Ground-state bootstrap of coupled anharmonic modes

On the whole of ℝ³, with ħ = 1, H = ½(p_x² + p_y² + p_z²) + V and
  V = −0.5x² + 0.25x⁴ − 0.5y² + 0.25y⁴ + z⁴ − xy + 0.25xz.
Bound the ground energy E₀ on both sides.

Bounds, including derived ones, are rounded outwards (lower ones down, upper ones up). Widths, growth factors and percentages come from the printed numbers, and keep two significant digits.

The ground state is invariant under (x, y, z) → (−x, −y, −z). The partial derivatives of V are
  V_x = x³ − x − y + 0.25z
  V_y = y³ − x − y
  V_z = 4z³ + 0.25x
Stationarity, ⟨[H, O]⟩ = 0, gives
  O = xp_x: ⟨p_x²⟩ = ⟨x⁴⟩ − ⟨x²⟩ − ⟨xy⟩ + 0.25⟨xz⟩
  O = yp_y: ⟨p_y²⟩ = ⟨y⁴⟩ − ⟨xy⟩ − ⟨y²⟩
  O = zp_z: ⟨p_z²⟩ = 4⟨z⁴⟩ + 0.25⟨xz⟩
  O = xp_y − yp_x: −⟨x³y⟩ + ⟨xy³⟩ − ⟨x²⟩ + ⟨y²⟩ − 0.25⟨yz⟩ = 0
  O = xp_z − zp_x: −⟨x³z⟩ + 4⟨xz³⟩ + 0.25⟨x²⟩ + ⟨xz⟩ + ⟨yz⟩ − 0.25⟨z²⟩ = 0
So E₀ = ⟨ε⟩, with ε = 0.75x⁴ + 0.75y⁴ + 3z⁴ − x² − 2xy + 0.5xz − y².

Every state has ⟨O†O⟩ ≥ 0, and the ground state also has ⟨O†[H, O]⟩ ≥ 0, as O cannot lower its energy. For O = ∂_x + W, with a polynomial W, these are ⟨P⟩ ≥ 0 and ⟨N⟩ ≥ 0, where
  P = xV_x + W² − W_x, N = ½V_xx − 2WV_x + 0.5|∇W|², and likewise in the other variables.

From below:
  O = ∂_x + 0.8x − 0.6y + 0.1z: P₁ = x⁴ − 0.36x² − 1.96xy + 0.41xz + 0.36y² − 0.12yz + 0.01z² − 0.8
  O = ∂_y − 0.6x + 0.8y: P₂ = y⁴ + 0.36x² − 1.96xy − 0.36y² − 0.8
  O = ∂_z + 0.1x + 1.3z: P₃ = 4z⁴ + 0.01x² + 0.51xz + 1.69z² − 1.3
  ε − 0.5P₁ − 0.5P₂ − 0.5P₃ = 0.25x⁴ + 0.25y⁴ + z⁴ − 1.005x² − 0.04xy + 0.04xz − y² + 0.06yz − 0.85z² + 1.45
This equals −1 + Σ vᵀGv, where the positive pivots of G's Gaussian elimination show that it is a sum of squares:
  v = (z², y², x², 1), G = [1, 0, 0, −0.475; 0, 0.25, 0, −0.52; 0, 0, 0.25, −0.5175; −0.475, −0.52, −0.5175, 2.45], pivots ≈ 1.0, 0.25, 0.25, 0.072
  v = (z, y, x), G = [0.1, 0.03, 0.02; 0.03, 0.04, −0.02; 0.02, −0.02, 0.03], pivots ≈ 0.10, 0.031, 0.0042
Hence E₀ ≥ −1.

From above:
  O = ∂_x + 1.2x − 0.3y: N₄ = −2.4x⁴ + 0.6x³y + 3.9x² + 1.8xy − 0.6xz − 0.6y² + 0.15yz + 0.265
  O = ∂_y − 0.3x + 1.3y: N₅ = 0.6xy³ − 2.6y⁴ − 0.6x² + 2xy + 4.1y² + 0.39
  O = ∂_z + 2.6z: N₆ = −20.8z⁴ − 1.3xz + 6z² + 3.38
  −ε − 0.44N₄ − 0.39N₅ − 0.21N₆ = 0.306x⁴ − 0.264x³y − 0.234xy³ + 0.264y⁴ + 1.368z⁴ − 0.482x² + 0.428xy + 0.037xz − 0.335y² − 0.066yz − 1.26z² − 0.9785
This equals −1.86 + vᵀGv:
  v = (z², yz, y², xz, xy, x², 1), G = [1.368, 0, −0.04, 0, 0.07, −0.04, −0.63; 0, 0.08, 0, −0.07, 0, 0.009, −0.033; −0.04, 0, 0.264, 0, −0.117, −0.082, −0.1675; 0, −0.07, 0, 0.08, −0.009, 0, 0.0185; 0.07, 0, −0.117, −0.009, 0.164, −0.132, 0.214; −0.04, 0.009, −0.082, 0, −0.132, 0.306, −0.241; −0.63, −0.033, −0.1675, 0.0185, 0.214, −0.241, 0.8815], pivots ≈ 1.4, 0.080, 0.26, 0.019, 0.11, 0.025, 0.029
Hence E₀ ≤ 1.86.

Give weight 1 to x, y and z and weight 2 to each momentum. Both conditions, for all O up to a total weight, and stationarity, for products of two such O, form a semidefinite program in the moments. Its least and greatest ⟨H⟩ bound E₀, and its duals are checked exactly. The width between the bounds is relative to the zero-point energy, E₀ − min V ≈ 2.67.

constraints | free moments | lower | upper | width | seconds
⟨V⟩ with position moments only | 21 | −2.1194 | none | — | 0.02
weight 2, without ⟨O†[H, O]⟩ ≥ 0 | 18 | −0.82 | none | — | 0.03
weight 2 (13 operators) | 18 | −0.82 | 1.62 | 0.91 | 0.04
weight 3 (32 operators) | 52 | 0.480 | 0.92 | 0.16 | 0.3
weight 4 (71 operators) | 109 | 0.5510 | 0.632 | 0.030 | 3
weight 5 (140 operators) | 225 | 0.554083 | 0.568 | 0.0052 | 52

Trial states give E₀ ≤ 0.66 (Hartree product) and E₀ ≤ 0.554166 (24 oscillator states a variable). The bootstrap's upper bound passes the first at weight 4.

With constraints left out at weight 4, each bound's distance from the opposite end of the best interval, [0.554083, 0.554166], grows by the factor in brackets:

restriction | lower | upper
momenta appear in no product | 0.39 (×52) | 1.47 (×12)
no O above weight 2 mixes variables | 0.537 (×5.4) | 0.74 (×2.4)
⟨O†O⟩ only without momenta | −0.01 (×180) | 0.87 (×4.1)
⟨O†[H, O]⟩ ≥ 0 only to weight 3, stationarity kept | 0.480 (×23) | 0.92 (×4.7)
no O of weight 4 acts on y | 0.527 (×8.6) | 0.80 (×3.2)

The same constraints bound other means. The further columns are uncertified.

mean of | certified at weight 4 | a loose optimum at weight 2, without ⟨O†[H, O]⟩ ≥ 0 | Hartree product state
x² | [1.19, 1.45] | 2.047 | 1.45
y² | [1.18, 1.44] | 2.03 | 1.44
z² | [0.2912, 0.2938] | 0.42 | 0.29
xy | [0.88, 1.18] | 1.68 | 1.13
yz | [−0.098, −0.069] | −0.24 | −0.094
xz | [−0.109, −0.083] | −0.26 | −0.094
x⁴ | [2.73, 3.49] | 4.192 | 3.47
p_x² | [0.63, 0.84] | 0.39 | 0.86

The loose optimum has ⟨x⁴⟩/⟨x²⟩² = 1.00, as if |x| took a single value, while the true ratio is in [1.2, 2.5]. A Gaussian with variances 0.27, 0.27 and 0.27, centred at (−1.1, −1.1, 0.08), gives E₀ ≤ 0.728, above the best upper bound by 6.5% of the zero-point energy. The harmonic approximation min V + ½Σω, with min V ≈ −2.119 and ω ≈ 1.54, 2.03, 2.48, gives 0.906, which is provably too high.